The best order of 8 unequal parallel dipoles on a ring

8 classical particles move on a circle of radius 1: 4 of kind A (moment q = 1), 3 of kind B (moment q = 6) and 1 of kind C (moment q = 9). A pair at chord distance r adds qq′/r³. Find the order in the ground state, and enclose its energy E₀.

Bounds, including the cost of other orders, are rounded outwards (lower ones down, upper ones up), and the closest rival's energy down and its slack up. Percentages come from the printed bounds.

Clusters first. Each pair is best off diametrically opposite, which gives AA 6 × 0.125, AB 12 × 0.75, AC 4 × 1.125, BB 3 × 4.5, BC 3 × 6.75. So E₀ ≥ 48. The sum of a triple's three such pair energies has the minimum (certified as below) AAA 0.577 (×4), AAB 2.255 (×18), AAC 3.181 (×6), ABB 7.991 (×12), ABC 11.163 (×12), BBB 20.785 (×1), BBC 27.509 (×3). Each pair lies in 6 triples, and dividing the total by 6 gives E₀ ≥ 65.85. The 70 clusters of 4, divided by 15, give 86.39. The 56 clusters of 5, divided by 20, give 110.88.

In a fixed cyclic order a pair's angle θ stays between 0 and 2π, and with r = 2 sin(θ/2) its energy has a second derivative of at least (3/32)qq′. Under shifts δ with Σqδ = 0, the pairs' Taylor terms ½ × (3/32)qq′(δ − δ′)² add up to (93/64)Σqδ², as Σq = 31. So trial angles with net torques G (per radian) bound their whole order by E ≥ E_trial − Σ (16/93)G²/q. Take ABABABAC at 0, 44.1, 87.7, 131.2, 174.7, 218.2, 262.4, 311.2 degrees. For each later particle, a row gives the distance, the pair energy and the torque on that particle, each calculated from the angles.
A₁ | 0.751, 14.175, 52.495 | 1.386, 0.376, 0.587 | 1.821, 0.993, 0.676 | 1.998, 0.125, 0.009 | 1.89, 0.889, −0.462 | 1.505, 0.293, −0.385 | 0.826, 15.958, −52.768
B₂ | 0.743, 14.644, 54.917 | 1.378, 13.759, 21.71 | 1.817, 1, 0.69 | 1.997, 4.518, 0.349 | 1.889, 0.89, −0.463 | 1.45, 17.73, −25.281
A₃ | 0.741, 14.74, 55.419 | 1.377, 0.383, 0.606 | 1.816, 1.001, 0.692 | 1.998, 0.125, 0.009 | 1.858, 1.404, −0.84
B₄ | 0.741, 14.74, 55.419 | 1.377, 13.797, 21.808 | 1.821, 0.993, 0.676 | 2, 6.75, 0
A₅ | 0.741, 14.74, 55.419 | 1.386, 0.376, 0.587 | 1.858, 1.404, 0.84
B₆ | 0.752, 14.084, 52.026 | 1.451, 17.685, 25.174
A₇ | 0.826, 15.958, 52.768
particle | G | slack
A₁ | −0.152 | 0.0040
B₂ | 0.573 | 0.0094
A₃ | −0.382 | 0.025
B₄ | −0.098 | 0.00028
A₅ | −0.122 | 0.0026
B₆ | 0.606 | 0.011
A₇ | −0.318 | 0.017
C₈ | −0.107 | 0.00022
The rows' pair energies sum to 32.809 + 52.541 + 17.653 + 36.28 + 16.52 + 31.769 + 15.958. The minimum for ABABABAC is therefore in [203.460, 203.530].

trial for ABABABAC | lower | upper | gap/E₀
equal spacing | −2 | 206 | 102%
equilibrium rounded to 5° | −167 | 206 | 183%
equilibrium rounded to 1° | 192 | 204 | 5.9%
equilibrium rounded to 0.1° | 203.460 | 203.530 | 0.034%
Measured from the final upper bound, the cluster bounds leave 76%, 68%, 58% and 46%.

The closest rival, AABBABAC, taken at 0, 28, 70.4, 133.7, 177.1, 220.5, 264.4, 313, has the torques 0.07, 0.061, 0.255, −0.586, 0.227, 0.141, 0.396, −0.564, so it can't go below its energy less its slack, 206.882 − 0.056 = 206.826. Certifying all 19 orders (up to rotation and reflection) at their equilibria, in interval arithmetic, took 0.04 s. The table has the lowest 14 and the highest two.
rank | order | spacings, each to the nearest degree | E, at least
1 | ABABABAC | 44, 44, 44, 44, 44, 44, 49, 49 | 203.5292
2 | AABBABAC | 28, 42, 63, 43, 43, 44, 49, 47 | 206.88
3 | AABABBAC | 28, 42, 43, 43, 63, 44, 49, 47 | 207.01
4 | AABACABB | 28, 42, 44, 48, 49, 44, 63, 42 | 207.64
5 | AABABABC | 28, 42, 43, 43, 43, 43, 70, 47 | 208.40
6 | AABABACB | 28, 42, 43, 43, 44, 49, 70, 42 | 209.06
7 | AABABCAB | 28, 42, 43, 43, 70, 48, 44, 42 | 209.19
8 | AABBBAAC | 28, 42, 63, 63, 42, 28, 47, 47 | 210.47
9 | AAABBBAC | 27, 27, 42, 63, 63, 44, 48, 46 | 212.31
10 | AABBAABC | 28, 42, 63, 42, 28, 42, 69, 47 | 212.33
11 | AABAABBC | 28, 42, 42, 27, 42, 63, 70, 47 | 212.91
12 | AAABBABC | 27, 27, 41, 63, 43, 43, 69, 46 | 213.54
13 | AAABABBC | 27, 27, 41, 43, 43, 63, 70, 46 | 213.97
14 | AAABBACB | 27, 27, 41, 63, 44, 48, 69, 41 | 214.57
18 | AAAABBBC | 27, 26, 26, 41, 62, 63, 69, 46 | 220.16
19 | AAAABBCB | 26, 26, 26, 41, 62, 69, 68, 41 | 222.81
The first equilibrium's energy is at most 203.5293. So 203.5292 ≤ E₀ ≤ 203.5293, and the ground state is ABABABAC. Any inequivalent order costs at least 3.3 more, about 1.6% of E₀.